Size consistency of a 2-RDM bound: two C–C π bonds of para-xylylene with its C5–C6 bond stretched to 1.55 Å, far from a copy

A. para-xylylene (C₈H₈, SMILES C=C1C=CC(=C)C=C1, with its heavy atoms numbered from the left), with its C5–C6 bond stretched from 1.35 to 1.55 Å. Bond lengths in Å: C7–C8 1.34. We keep 4 electrons in 4 atom-centred combinations of RHF/6-31G orbitals, and freeze the other 52. They are 1 = p(C5), 2 = p(C6), 3 = p(C7), 4 = p(C8).

B is a copy of A, with orbitals 5, 6, 7 and 8.

H = Σ h_pq E_pq + ½ Σ (pq|rs)(E_pq E_rs − δ_qr E_ps), where E_pq = a_p†a_q + b_p†b_q, and a and b annihilate up and down electrons. Our bounds are for this finite model, defined by these rounded integrals, with h_pq = h_qp, (pq|rs) = (qp|rs) = (rs|pq) and all others zero. All energies are in millihartree.
h11 = −1111, h22 = −957, h33 = −1148, h44 = −1001, h55 = −1111, h66 = −957, h77 = −1148, h88 = −1001, h12 = −108, h13 = −117, h14 = −2, h23 = 3, h24 = 4, h34 = −153, h56 = −108, h57 = −117, h58 = −2, h67 = 3, h68 = 4, h78 = −153
(11|11) = 598, (11|22) = 296, (11|33) = 306, (11|44) = 201, (22|22) = 545, (22|33) = 190, (22|44) = 136, (33|33) = 610, (33|44) = 328, (44|44) = 601, (55|55) = 598, (55|66) = 296, (55|77) = 306, (55|88) = 201, (66|66) = 545, (66|77) = 190, (66|88) = 136, (77|77) = 610, (77|88) = 328, (88|88) = 601
(12|12) = 5, (13|13) = 4, (34|34) = 6, (56|56) = 5, (57|57) = 4, (78|78) = 6
(11|12) = −16, (11|13) = −7, (11|14) = 7, (11|23) = 3, (11|34) = −4, (22|12) = −12, (22|13) = −3, (22|14) = 1, (22|23) = 5, (22|24) = 5, (22|34) = −2, (33|12) = −5, (33|13) = −7, (33|14) = 4, (33|23) = 4, (33|24) = 1, (33|34) = −13, (44|12) = −2, (44|13) = −3, (44|14) = 6, (44|23) = −3, (44|24) = 5, (44|34) = −12, (55|56) = −16, (55|57) = −7, (55|58) = 7, (55|67) = 3, (55|78) = −4, (66|56) = −12, (66|57) = −3, (66|58) = 1, (66|67) = 5, (66|68) = 5, (66|78) = −2, (77|56) = −5, (77|57) = −7, (77|58) = 4, (77|67) = 4, (77|68) = 1, (77|78) = −13, (88|56) = −2, (88|57) = −3, (88|58) = 6, (88|67) = −3, (88|68) = 5, (88|78) = −12
(12|13) = 1, (13|34) = 1, (56|57) = 1, (57|78) = 1

A and B are so far apart that they don't interact, but we treat them as one system, with one electron removed, so N = 7. Does the error of a lower bound add over the two, and how cheaply can we bound the energy E of the lowest doublet to within 1.5, using no density matrix that covers a whole molecule? The variational 2-RDM (two-electron reduced density matrix) lower bound, or bootstrap, is a semidefinite program. Its unknowns are the one- and two-body moments (expectation values), and it minimizes ⟨H⟩ under conditions that the true state meets. The moments that it finds, the minimizer, need not be those of any state. They can be taken real, and averaged over spin rotations, the changes of orbitals' signs that leave H unchanged and a common phase of A's orbitals. For an open shell, averaging over rotations makes the program smaller but the bound weaker. We start with the sum rules ⟨N⟩ = 7, ⟨E_pq N⟩ = 7⟨E_pq⟩ and ⟨S²⟩ = ¾, and with ⟨O†O⟩ ≥ 0 for every O that removes two electrons (the P condition), adds two (Q) or moves one (G). At each step we try further conditions, going on to larger ones, up to a limit, if none gains much. We shortlist them by their results, and from that list keep the cheapest that meets the target, or else the cheapest that gains at least nine tenths as much as the best.

For orbital 1, say, α1 = a1†a1, β1 = b1†b1, α1′ = 1 − α1, n1 = E11, m1 = 2 − n1, q1 = n1 − 1, S1 is its spin, and s1 projects on single occupation. A configuration lists the number of electrons in each orbital. The upper bound comes from a trial state, here an equal mixture of the two degenerate lowest doublet eigenvectors, at −6042.60. Its main configurations, with their weights rounded down, are 11110111 5.5%, 01111111 5.5%, 11111011 3.8%, 10111111 3.8%, 11111101 3.0%, 11011111 3.0%. Numbers are computed in floating point unless they are called proved. Proved bounds are rounded outwards. Unproved energies and gains can be off by 1 in their last digit, as we round them so that they add up. Working uses the printed numbers, an expectation value given without working uses the unrounded moments, and a 0 may be a small number rounded.

The best way to share the electrons is A with 3 electrons and spin ½, at −2859.73, and B with 4 electrons and spin 0, at −3182.87, or the reverse. On each alone, P, Q and G leave gaps of 3.85 and 1.53, which add up to 5.38. H has no terms that link A and B, so equally good minimizers can differ in the moments that do, and a difference or violation there may cost no energy.

Step 1. P, Q and G give −6104.54, which leaves a gap of 61.94. We show a few of the moments, rounded, in units of 10⁻³. We mostly pick ones that differ a lot from the trial state's, or that a test below depends on.
moment | meaning | trial state | minimizer
s2 | p(C6) of A singly occupied | 692 | 757
s4 | p(C8) of A singly occupied | 646 | 702
s6 | p(C6) of B singly occupied | 692 | 757
S1·S3 | spin correlation of p(C5) of A and p(C7) of A | −107 | −172
S2·S4 | spin correlation of p(C6) of A and p(C8) of A | −19 | −51
S5·S7 | spin correlation of p(C5) of B and p(C7) of B | −107 | −172
E31 | an electron from p(C5) of A to p(C7) of A | 438 | 480
Against the trial state, the minimizer changes the terms of H that move no electrons by −111.5. Among the others, it saves most on moving an electron from p(C5) of A to p(C7) of A (−10.7), then an electron from p(C5) of B to p(C7) of B (−10.7).

From the trial state to the minimizer, A's mean number of electrons goes 3.5000 → 3.5000, its variance 0.2500 → 0.0285 and its squared spin 0.3750 → 0.3686. A's energy changes by −30.97, and B's by −30.97.

At each step we separately build a bound on each molecule's own energy, and may reserve a numbered test for one of them, even if other kinds of test promise more. To find the other numbered tests, we scan thousands of simple inequalities at the minimizer, and pick a few that it breaks, favouring short ones with a large estimated gain.

(1) X = −q1 − q2 − q3 − q4, or 4 less the electrons in molecule A, takes integer values, so X² ≥ X.
⟨X⟩ = ⟨−q1 − q2 − q3 − q4⟩ = −(−168) − (−123) − (−62) − (−147) = 500
⟨X²⟩ = ⟨4 − s1 − s2 − s3 − s4 + 2 q1q2 + 2 q1q3 + 2 q1q4 + 2 q2q3 + 2 q2q4 + 2 q3q4⟩ = 4000 − 654 − 757 − 641 − 702 + 2(−159) + 2(−118) + 2(20) + 2(6) + 2(−12) + 2(−222) = 276
⟨½X(X − 1)⟩ = ½(276) − ½(500) = −112, which is impossible. The trial state gives 0.

(2) An odd number of electrons in molecule A leaves a net spin. With Y = q1 + q2 + q3 + q4 + 1 and T = S1 + S2 + S3 + S4, Y + 2Tz is odd, so its square is at least 1, and averaging over rotations gives 3Y² + 4T² ≥ 3.
⟨Y²⟩ = ⟨5 + 2 q1 + 2 q2 + 2 q3 + 2 q4 − s1 − s2 − s3 − s4 + 2 q1q2 + 2 q1q3 + 2 q1q4 + 2 q2q3 + 2 q2q4 + 2 q3q4⟩ = 5000 + 2(−168) + 2(−123) + 2(−62) + 2(−147) − 654 − 757 − 641 − 702 + 2(−159) + 2(−118) + 2(20) + 2(6) + 2(−12) + 2(−222) = 276
⟨T²⟩ = ⟨¾ s1 + ¾ s2 + ¾ s3 + ¾ s4 + 2 S1·S2 + 2 S1·S3 + 2 S1·S4 + 2 S2·S3 + 2 S2·S4 + 2 S3·S4⟩ = ¾(654) + ¾(757) + ¾(641) + ¾(702) + 2(−319) + 2(−172) + 2(18) + 2(32) + 2(−51) + 2(−356) = 369.5
⟨3Y² + 4T² − 3⟩ = 3(276) + 4(369.5) − 3000 = −694, which is impossible. The trial state gives 0.

(3) Let F be the part of H on molecule B.
Diagonalizing it for each number of electrons and spin that can occur there, and rounding down to eighths, shows that F is at least: (0, 0) 0, (1, ½) −1307.625, (2, 0) −2263.625, (2, 1) −2198.875, (3, ½) −2859.75, (3, 3/2) −2659.75, (4, 0) −3182.875, (4, 1) −3051.125, (4, 2) −2775, (5, ½) −3000.375, (5, 3/2) −2732.125, (6, 0) −2524.25, (6, 1) −2424.875, (7, ½) −1599.75, (8, 0) −282.
With X = n5 + n6 + n7 + n8 − 4, it follows that F ≥ L = −3182.875 − 323 X. This is a subsystem constraint.
As plain numbers, the minimizer has ⟨F⟩ = −3052.27 and ⟨X⟩ = −0.5, so ⟨F − L⟩ = −3052.27 + 3182.875 + 323(−0.5) = −30.895, which is impossible. The trial state gives 0.08.

Erdahl's T1 condition is ⟨O†O + OO†⟩ ≥ 0 for any sum O of products of three annihilators. The three-body terms cancel. T2 is like T1, but for products of a creator followed by two annihilators. Braces limit O to some orbitals. Three sets in braces give the orbitals for each of O's three factors. Doublet or quartet limits O to that spin.
A condition's cost is its number of Lagrange multipliers: one for an equation or inequality, and r(r + 1)/2 for each spin block with r rows, which makes 6304 for P, Q and G. Its least eigenvalue is that of its matrix at the current minimizer, in the moments' units, with a row for each distinct product of operators. Its gain is the rise in the bound when we add it and solve again.
We usually include T1 or T2 on one whole molecule, drawn at random. To search for good orbitals for another condition, we estimate the gains of many choices, solve with up to three of the most promising, and list the best. Other candidates may just take the orbitals of a numbered test. In all we solve with 12 conditions, and list 8.
condition | cost | least eigenvalue | gain
(1) alone | 1 | – | 42.35
(3) alone | 1 | – | 30.73
(2) alone | 1 | – | 2.46
T1 on {2,4}{1,2,3}{1,3,4} | 181 | −44 | 21.59
doublet T2 on {1,3,4}†{1,2,3}{1,2,3} | 378 | −10 | 0.17
T2 on {1,3,4} | 423 | −3.5 | 0.30
T1 on {1,5,6,7,8} | 875 | −45 | 22.77
T2 on {1,2,3,4} | 2380 | −28 | 4.18
We keep (1) alone, and the gap falls to 19.59.

Step 2.
moment | meaning | trial state | minimizer
S1·S3 | spin correlation of p(C5) of A and p(C7) of A | −107 | −151
S5·S6 | spin correlation of p(C5) of B and p(C6) of B | −298 | −323
S5·S7 | spin correlation of p(C5) of B and p(C7) of B | −107 | −151
E31 | an electron from p(C5) of A to p(C7) of A | 438 | 448
E75E67 | electrons from p(C5) of B to p(C7) of B and from p(C7) of B to p(C6) of B | −284 | −253

A's mean number of electrons goes 3.5000 → 3.5000, its variance 0.2500 → 0.2500 and its squared spin 0.3750 → 0.3161. A's energy changes by −9.794, and B's by −9.794.

(4) An odd number of electrons in molecule B leaves a net spin. With Y = q5 + q6 + q7 + q8 + 1 and T = S5 + S6 + S7 + S8, Y + 2Tz is odd, so 3Y² + 4T² ≥ 3.
⟨Y²⟩ = ⟨5 + 2 q5 + 2 q6 + 2 q7 + 2 q8 − s5 − s6 − s7 − s8 + 2 q5q6 + 2 q5q7 + 2 q5q8 + 2 q6q7 + 2 q6q8 + 2 q7q8⟩ = 5000 + 2(−168) + 2(−136) + 2(−42) + 2(−154) − 649 − 708 − 645 − 664 + 2(−159) + 2(−97) + 2(26) + 2(13) + 2(28) + 2(−227) = 502
⟨T²⟩ = ⟨¾ s5 + ¾ s6 + ¾ s7 + ¾ s8 + 2 S5·S6 + 2 S5·S7 + 2 S5·S8 + 2 S6·S7 + 2 S6·S8 + 2 S7·S8⟩ = ¾(649) + ¾(708) + ¾(645) + ¾(664) + 2(−323) + 2(−151) + 2(8) + 2(29) + 2(−32) + 2(−373) = 315.5
⟨3Y² + 4T² − 3⟩ = 3(502) + 4(315.5) − 3000 = −232, which is impossible. The trial state gives 0.

(5) This tests the amplitude for moving an electron from p(C5) of B to p(C6) of B with the T1 operators u = a5a7a8 and v = a6a7a8, writing (u,v) for ⟨u†v + vu†⟩.
(u,u) = ⟨α5α7α8 + α5′α7′α8′⟩ = ⟨¼ + ¼ q5q7 + ¼ q5q8 + ¼ q7q8 + ⅓ S5·S7 + ⅓ S5·S8 + ⅓ S7·S8⟩ = 250 + ¼(−97) + ¼(26) + ¼(−227) + ⅓(−151) + ⅓(8) + ⅓(−373) = 3.5
(v,v) = ⟨α6α7α8 + α6′α7′α8′⟩ = ⟨¼ + ¼ q6q7 + ¼ q6q8 + ¼ q7q8 + ⅓ S6·S7 + ⅓ S6·S8 + ⅓ S7·S8⟩ = 250 + ¼(13) + ¼(28) + ¼(−227) + ⅓(29) + ⅓(−32) + ⅓(−373) ≈ 78
(u,v) = ⟨−a6†a5 + a6†a5α7 + a6†a5α8⟩ = ⟨−⅙ E65 + ⅙ E65q7 + ⅙ E65q8 − ⅙ E75E67 − ⅙ E85E68⟩ = −⅙(678) + ⅙(−35) + ⅙(−91) − ⅙(−253) − ⅙(−352) ≈ −33
For O = 3u + v, (O,O) = 9(3.5) + 78 + 6(−33) = −88.5, which is impossible. The trial state gives 24. Mixing in 88.5/112.5 ≈ 79% of the trial state would repair it, so alone it can close at most that much of the gap.

T2′ extends T2 by letting each of its two squares add its own single annihilators, on any of the same orbitals, to O.
We solve with 11 conditions, and list 7.
condition | cost | least eigenvalue | gain
(4) alone | 1 | – | 0.43
(5) alone | 1 | – | 0.56
T1 on {7}{8}{5,6} | 13 | −8.9 | 0.56
T1 on {1,2,3,4} | 220 | −18 | 3.96
T2′ on {5,6,7}†{5,6}{6,7} | 423 | −7.4 | 0.88
T1 on {1,2,3,4,8} | 875 | −18 | 3.96
T2 on {5,6,7}†{5,6,7,8}{5,6,7,8} | 1347 | −17 | 3.23
We keep T1 on {1,2,3,4}, and the gap falls to 15.63.

Step 3.
moment | meaning | trial state | minimizer
S1·S2 | spin correlation of p(C5) of A and p(C6) of A | −298 | −365
S5·S7 | spin correlation of p(C5) of B and p(C7) of B | −107 | −163
E21 | an electron from p(C5) of A to p(C6) of A | 687 | 729
E85n8 | an electron from p(C5) of B to p(C8) of B, times electrons in p(C8) of B | 57 | 73
E57E85 | electrons from p(C7) of B to p(C5) of B and from p(C5) of B to p(C8) of B | −240 | −159

A's mean number of electrons goes 3.5000 → 3.6251, its variance 0.2500 → 0.2344 and its squared spin 0.3750 → 0.2376. A's energy changes by −45.36, and B's by +29.73.

(6) This tests the amplitude for moving an electron from p(C5) of B to p(C8) of B with the T2 operators u = b8†a5a7, v = b8†a7a8, w = b8†a5a6 and x = b8†a6a8.
(u,u) = ⟨α5α7β8′ + α5′α7′β8⟩ = ⟨¼ + ¼ q5q7 − ¼ q5q8 − ¼ q7q8 + ⅓ S5·S7 + ⅓ S5·S8 + ⅓ S7·S8⟩ = 99
(v,v) = ⟨α7α8β8′ + α7′α8′β8⟩ = ⟨½ s8 + ⅔ S7·S8⟩ = 95
(w,w) = ⟨α5α6β8′ + α5′α6′β8⟩ = ⟨¼ + ¼ q5q6 − ¼ q5q8 − ¼ q6q8 + ⅓ S5·S6 + ⅓ S5·S8 + ⅓ S6·S8⟩ = 100
(x,x) = ⟨α6α8β8′ + α6′α8′β8⟩ = ⟨½ s8 + ⅔ S6·S8⟩ = 325
(u,v) = ⟨−a8†a5α7 + a8†a5β8⟩ = ⟨−⅙ E85 + ½ E85n8 − ⅙ E85q7 + ⅙ E75E87⟩ = 79
(u,w) = ⟨a7†a6α5 − a7†a6β8⟩ = ⟨−⅙ E76 + ⅙ E76q5 − ⅓ E76q8 − ⅙ E56E75 − ⅙ E86E78⟩ = −60
(u,x) = ⟨a6†a8†a7a5⟩ = ⟨⅙ E65E87 − ⅙ E85E67⟩ = 128
(v,w) = ⟨a7†a8†a6a5⟩ = ⟨⅙ E75E86 − ⅙ E85E76⟩ = −20
(v,x) = ⟨a7†a6α8 − a7†a6β8⟩ = ⟨−⅙ E76 − ⅙ E76q8 − ⅓ E86E78⟩ = 44
(w,x) = ⟨−a8†a5α6 + a8†a5β8⟩ = ⟨−⅙ E85 + ½ E85n8 − ⅙ E85q6 + ⅙ E65E86⟩ = −28
For O = 8u − 5v + 3w − 2x, (O,O) = 64(99) + 25(95) + 9(100) + 4(325) − 80(79) + 48(−60) − 32(128) − 30(−20) + 20(44) − 12(−28) = −569, which is impossible. The trial state gives 731.

(7) This tests the amplitude for moving an electron from p(C7) of B to p(C8) of B with the T1 operators u = a5a6a7 and v = a5a6a8.
(u,u) = ⟨α5α6α7 + α5′α6′α7′⟩ = ⟨¼ + ¼ q5q6 + ¼ q5q7 + ¼ q6q7 + ⅓ S5·S6 + ⅓ S5·S7 + ⅓ S6·S7⟩ = 250 + ¼(−142) + ¼(−105) + ¼(15) + ⅓(−283) + ⅓(−163) + ⅓(20) = 50
(v,v) = ⟨α5α6α8 + α5′α6′α8′⟩ = ⟨¼ + ¼ q5q6 + ¼ q5q8 + ¼ q6q8 + ⅓ S5·S6 + ⅓ S5·S8 + ⅓ S6·S8⟩ = 250 + ¼(−142) + ¼(32) + ¼(42) + ⅓(−283) + ⅓(−1) + ⅓(−4) = 137
(u,v) = ⟨−a8†a7 + a8†a7α5 + a8†a7α6⟩ = ⟨−⅙ E87 + ⅙ E87q5 + ⅙ E87q6 − ⅙ E57E85 − ⅙ E67E86⟩ = −⅙(760) + ⅙(−197) + ⅙(−142) − ⅙(−159) − ⅙(−380) ≈ −93
For O = 3u + 2v, (O,O) = 9(50) + 4(137) + 12(−93) = −118, which is impossible. The trial state gives 60.

Three-positivity is ⟨O†O⟩ ≥ 0 for every O with terms of degree one and three, with the three-body moments as new unknowns. Higher moments are chosen to make the least eigenvalue as large as possible, even where kept conditions share them.
We solve with 14 conditions, and list 10.
condition | cost | least eigenvalue | gain
(6) with any coefficients | 10 | −5.3 | 0.24
T1 on {5}{6}{7,8} | 13 | −9.4 | 0.40
T2 on {8}†{5,8}{6,7} | 46 | −5.3 | 0.24
T1 on {5,6,7,8} | 220 | −19 | 4.65
T1 on {1,2,3,4,8} | 875 | 0 | 0.00
T1 on {1,5,6,7,8} | 875 | −19 | 4.65
three-positivity on {5,6,7} | 1094 | −12 | 2.44
doublet T2 on {5,6,7,8}†{6,8}{5,6,7,8} | 1176 | −21 | 2.72
T2′ on {5,6,7}†{5,6,8}{6,7,8} | 1446 | −23 | 4.56
T2 on {5,6,7,8} | 2380 | −24 | 6.44
The last addition has cut the gain of T1 on {1,2,3,4,8} from 3.96 to 0.00. We keep T2 on {5,6,7,8}, and the gap falls to 9.19.

Step 4. The unit is now 10⁻⁴.
moment | meaning | trial state | minimizer
q5q7 | excess electrons in p(C5) of B times excess electrons in p(C7) of B | −995 | −1051
S1·S3 | spin correlation of p(C5) of A and p(C7) of A | −1069 | −1296
S2·S6 | spin correlation of p(C6) of A and p(C6) of B | 0 | 99
S5·S7 | spin correlation of p(C5) of B and p(C7) of B | −1069 | −1191
E31 | an electron from p(C5) of A to p(C7) of A | 4384 | 4450
Against the trial state, the minimizer changes the terms of H that move no electrons by −17.8. Among the others, it saves most on moving an electron from p(C5) of A to p(C7) of A (−1.7), then an electron from p(C5) of A to p(C6) of A (−1.5).

A's mean number of electrons goes 3.5000 → 3.4904, its variance 0.2500 → 0.2499 and its squared spin 0.3750 → 0.3341. A's energy changes by −2.425, and B's by −6.769.

(8) This tests the amplitude for moving an electron from p(C6) of B to p(C7) of B with the T1 operators u = a5a7a8 and v = a5a6a8.
(u,u) = ⟨α5α7α8 + α5′α7′α8′⟩ = ⟨¼ + ¼ q5q7 + ¼ q5q8 + ¼ q7q8 + ⅓ S5·S7 + ⅓ S5·S8 + ⅓ S7·S8⟩ = 80
(v,v) = ⟨α5α6α8 + α5′α6′α8′⟩ = ⟨¼ + ¼ q5q6 + ¼ q5q8 + ¼ q6q8 + ⅓ S5·S6 + ⅓ S5·S8 + ⅓ S6·S8⟩ = 1086
(u,v) = ⟨−a7†a6 + a7†a6α5 + a7†a6α8⟩ = ⟨−⅙ E76 + ⅙ E76q5 + ⅙ E76q8 − ⅙ E56E75 − ⅙ E86E78⟩ = −351
For O = 3u + v, (O,O) = 9(80) + 1086 + 6(−351) = −300, which is impossible. The trial state gives 214.

We can ask that a few orbitals have a positive reduced density matrix, with only the electron numbers and spins that the other orbitals can complete. Its higher moments are new unknowns, shared with any other condition on those orbitals. A density matrix has a row for each allowed state.
We solve with 15 conditions, and list 10.
condition | cost | least eigenvalue | gain
(8) with any coefficients | 3 | −30 | 0.13
T1 on {5,6,7,8} | 220 | −95 | 1.21
T2 on {1,2,3} | 423 | −50 | 0.72
T2′ on {1,2,3}†{1,2}{2,3} | 423 | −50 | 0.72
quartet T2 on {1,2,3,4}†{1,3,4,8}{2,3,4,8} | 820 | −75 | 2.11
doublet T2 on {1,2,3,4}†{1,2}{1,2,3,4} | 1176 | −75 | 1.28
T2 on {1,2,3,4}†{1,2}{1,2,3,4} | 1386 | −75 | 2.19
density matrices of {1,2,3,5} and {1,2,3,7} | 1888 | −0.97 | 1.35
T1 on {1,2,5,6,7,8} | 2695 | −95 | 1.21
T2′ on {1,2,3,4} | 2928 | −140 | 4.49
We keep T2′ on {1,2,3,4}, and the gap falls to 4.70.

Step 5.
moment | meaning | trial state | minimizer
s7 | p(C7) of B singly occupied | 6196 | 6258
S1·S2 | spin correlation of p(C5) of A and p(C6) of A | −2982 | −3412
S2·S4 | spin correlation of p(C6) of A and p(C8) of A | −192 | −407
E21 | an electron from p(C5) of A to p(C6) of A | 6867 | 7182
E87n8 | an electron from p(C7) of B to p(C8) of B, times electrons in p(C8) of B | 3169 | 2858

A's mean number of electrons goes 3.5000 → 3.6078, its variance 0.2500 → 0.2384 and its squared spin 0.3750 → 0.2888. A's energy changes by −35.62, and B's by +30.92.

(9) This tests the amplitude for moving an electron from p(C7) of B to p(C8) of B with the T1 operators u = a7b7a8, v = a7a8b8, w = a5a7b7 and x = a6a7b7.
(u,u) = ⟨α7β7α8 + α7′β7′α8′⟩ = ⟨½ − ½ s7 + ½ q7q8⟩ = 700
(v,v) = ⟨α7α8β8 + α7′α8′β8′⟩ = ⟨½ − ½ s8 + ½ q7q8⟩ = 605
(w,w) = ⟨α5α7β7 + α5′α7′β7′⟩ = ⟨½ − ½ s7 + ½ q5q7⟩ = 1303
(x,x) = ⟨α6α7β7 + α6′α7′β7′⟩ = ⟨½ − ½ s7 + ½ q6q7⟩ = 1928
(u,v) = ⟨b8†b7 − b8†b7α7 − b8†b7α8⟩ = ⟨−½ E87n8 + ½ E87m7⟩ = 566
(u,w) = ⟨−a8†a5 + a8†a5α7 + a8†a5β7⟩ = ⟨½ E85q7⟩ = −701
(u,x) = ⟨−a8†a6 + a8†a6α7 + a8†a6β7⟩ = ⟨½ E86q7⟩ = −82
(v,w) = ⟨−a8†b8†b7a5⟩ = ⟨−½ E85E87⟩ = −272
(v,x) = ⟨−a8†b8†b7a6⟩ = ⟨−½ E86E87⟩ = 203
(w,x) = ⟨−a6†a5 + a6†a5α7 + a6†a5β7⟩ = ⟨½ E65q7⟩ = −246
For O = 5u − 4v + 2w + x, (O,O) = 25(700) + 16(605) + 4(1303) + 1928 − 40(566) + 20(−701) + 10(−82) − 16(−272) − 8(203) + 4(−246) = −1416, which is impossible. The trial state gives 1268.

We solve with 13 conditions, and list 8.
condition | cost | least eigenvalue | gain
T1 on {7}{7,8}{5,6,8} | 39 | −53 | 0.44
T1 on {5,8}{6,7}{5,6,7,8} | 146 | −102 | 1.08
T1 on {5,6,7,8} | 220 | −108 | 1.38
density matrix of {1,2,3,5} | 944 | −0.13 | 0.12
three-positivity on {1,2,3} | 1094 | −5.9 | 0.08
T1 on {1,2,5,6,7,8} | 2695 | −108 | 1.38
three-positivity on {5,6,7,8} | 5732 | −61 | 3.80
T1 on {1,2,4,5,6,7,8} | 6958 | −131 | 1.38
We keep three-positivity on {5,6,7,8}, and the gap falls to 0.90.

In place of our additions, the density matrices of {1,2,3,4} and {5,6,7,8} would treat each molecule exactly, cost 1888 and leave 0.00. Since H conserves A's number of electrons, we could also fix it with further sum rules, and take the least of the bounds for all possible numbers. For those nearest the trial state's, P, Q and G alone then give −5269.63 for 2, −6049.33 for 3, −6049.33 for 4 and −5269.63 for 5.

Our five additions cost 11261, and meet the target. Leaving out each addition in turn would lose 3.29, 0.85, 0.00, 4.83 and 3.80. So T2 on {5,6,7,8}, the costliest that the target can spare, could now be dropped, which would save 2380 and leave a gap of 0.90. For comparison, P, Q and G would leave 21.39 with all of T1 at a cost of 15792, or 49.62 with all of T2′ at a cost of 164856.

For the member of the multiplet with Sz = S, which S₊ annihilates, instead of the average over rotations, P, Q and G alone would cost 18200 and leave an energy gap of 51.10.

For the conditions that we kept, the Lagrange multipliers write H as a constant plus terms with nonnegative expectation values (a sum-of-squares certificate, too long to print). Rounding them and the trial state, checking in exact arithmetic and rounding the result outwards proves −6043.50 ≤ E ≤ −6042.59.
Evaluating the certificate in the trial state shows where the remaining gap is, rounded so as to add up: 0.12 in P, 0.15 in T1 on {1,2,3,4} and 0.63 in T2′ on {1,2,3,4}. The other conditions have under 0.01 each.